Gap of a frustration-free condensate with 3 modes

N bosons with annihilators a, b, c have the Hamiltonian H/N, where H = B₁†B₁ + B₂†B₂ + B₃†B₃ + B₄†B₄ + B₅†B₅ + B₆†B₆ and
B₁ = a² − ab
B₂ = a² − b²
B₃ = ab − b²
B₄ = 2ac − b²
B₅ = b² − 4c²
B₆ = bc − 2c²
Bound the least nonzero level Δ as N → ∞.

All bounds are rounded outwards (lower ones down, upper ones up). The percentage width comes from the printed bounds.

H is a sum of positive terms hᵢⱼ, one for each pair of particles. On monomials in the creation operators it acts by differentiation, and is an integer matrix. Two particles: H = [[4,−1,0,−2,0,0], [−2,2,0,−2,0,0], [0,0,4,−4,0,0], [−2,−1,−2,8,0,−8], [0,0,0,0,1,−4], [0,0,0,−8,−2,40]] on a²,ab,ac,b²,bc,c². So a pair term has norm at most 42.092.

Upper bounds. A condensate φ on which every B vanishes has zero energy. Move one boson to an eigenvector of the weighted sum of ∇B∇Bᵀ/|φ|². That state is an eigenstate of H/N up to an error of order 1/√N, so each nonzero eigenvalue x is at least Δ. For example, by amplitudes a:b:c,
2:2:1 has [[28,−32,8], [−32,57,−50], [8,−50,84]]/9, x(9x² − 169x + 572) = 0, so Δ ≤ 4.4295.

Lower bounds. H² sums products of pair terms that coincide (≥ 0), share one particle (T) or are disjoint (R ≥ 0). If T + tR ≥ κH for n particles and some fixed t, averaging over the n-subsets of N particles gives T + tR(n − 3)/(N − 3) ≥ κH(N − 2)/(n − 2). For large N the left side is at most H², so Δ ≥ κ/(n − 2). For n = 3, κ is the least generalized eigenvalue away from the zero mode. On the class of connected states on which H acts:
a³,a²b,a²c,ab²,abc,ac²,b³,b²c,bc²,c³: H = [[12,−2,0,−2,0,0,0,0,0,0], [−6,8,0,−4,0,0,−6,0,0,0], [0,0,12,−4,−1,0,0,−2,0,0], [−6,−4,−4,12,0,−8,−6,0,0,0], [0,0,−2,0,7,−4,−12,−2,0,0], [0,0,0,−8,−2,48,0,−4,0,0], [0,−2,0,−2,−2,0,24,0,−8,0], [0,0,−2,0,−1,−4,0,10,−4,−24], [0,0,0,0,0,0,−24,−4,42,−12], [0,0,0,0,0,0,0,−8,−4,120]], T = [[102,−24,0,−18,0,0,24,0,0,0], [−72,66,8,−32,8,16,−102,0,32,0], [0,8,96,−48,−13,4,36,−20,8,0], [−54,−32,−48,106,12,−96,−144,40,32,0], [0,16,−26,24,44,−56,−228,2,72,0], [0,16,4,−96,−28,672,72,−180,16,0], [24,−34,12,−48,−38,24,390,4,−144,96], [0,0,−20,40,1,−180,12,170,20,−1920], [0,32,8,32,36,16,−432,20,330,−1356], [0,0,0,0,0,0,96,−640,−452,9624]], κ = −4.056
That proves nothing.

Lower bounds on Δ as n grows. Knabe's version uses only the n-particle gap ε and the pair term's norm, and the other columns are κ/(n − 2):
n | largest matrix | gap ε of H ≥ | Knabe (ε − 42.092)/(n − 2) | t = 0 | t = 1 | t = 100 | seconds
3 | 10 | 4.538 | none | fails (≈ −4.1) | fails (≈ −4.1) | fails (≈ −4.1) | 0.02
4 | 15 | 8.197 | none | fails (≈ −0.87) | fails (≈ −0.38) | 3.90 | 0.03
5 | 21 | 12.23 | none | 0.0430 | 0.737 | 4.25 | 0.03
7 | 36 | 21.2 | none | 0.866 | 1.84 | 4.360 | 0.03
10 | 66 | 35.43 | none | 1.40 | 2.72 | 4.395 | 0.04
15 | 136 | 58.6 | 1.26 | 1.77 | 3.41 | 4.411 | 0.1
25 | 351 | 103.4 | 2.66 | 2.05 | 3.90 | 4.4199 | 0.7

So 4.4199 ≤ Δ ≤ 4.4295, a width of 0.22% of the upper bound. A worst state (uncertified) at n = 25, t = 100 has mean composition 45:43:12%, against 44:44:11% (100% in all before rounding) for the best condensate above.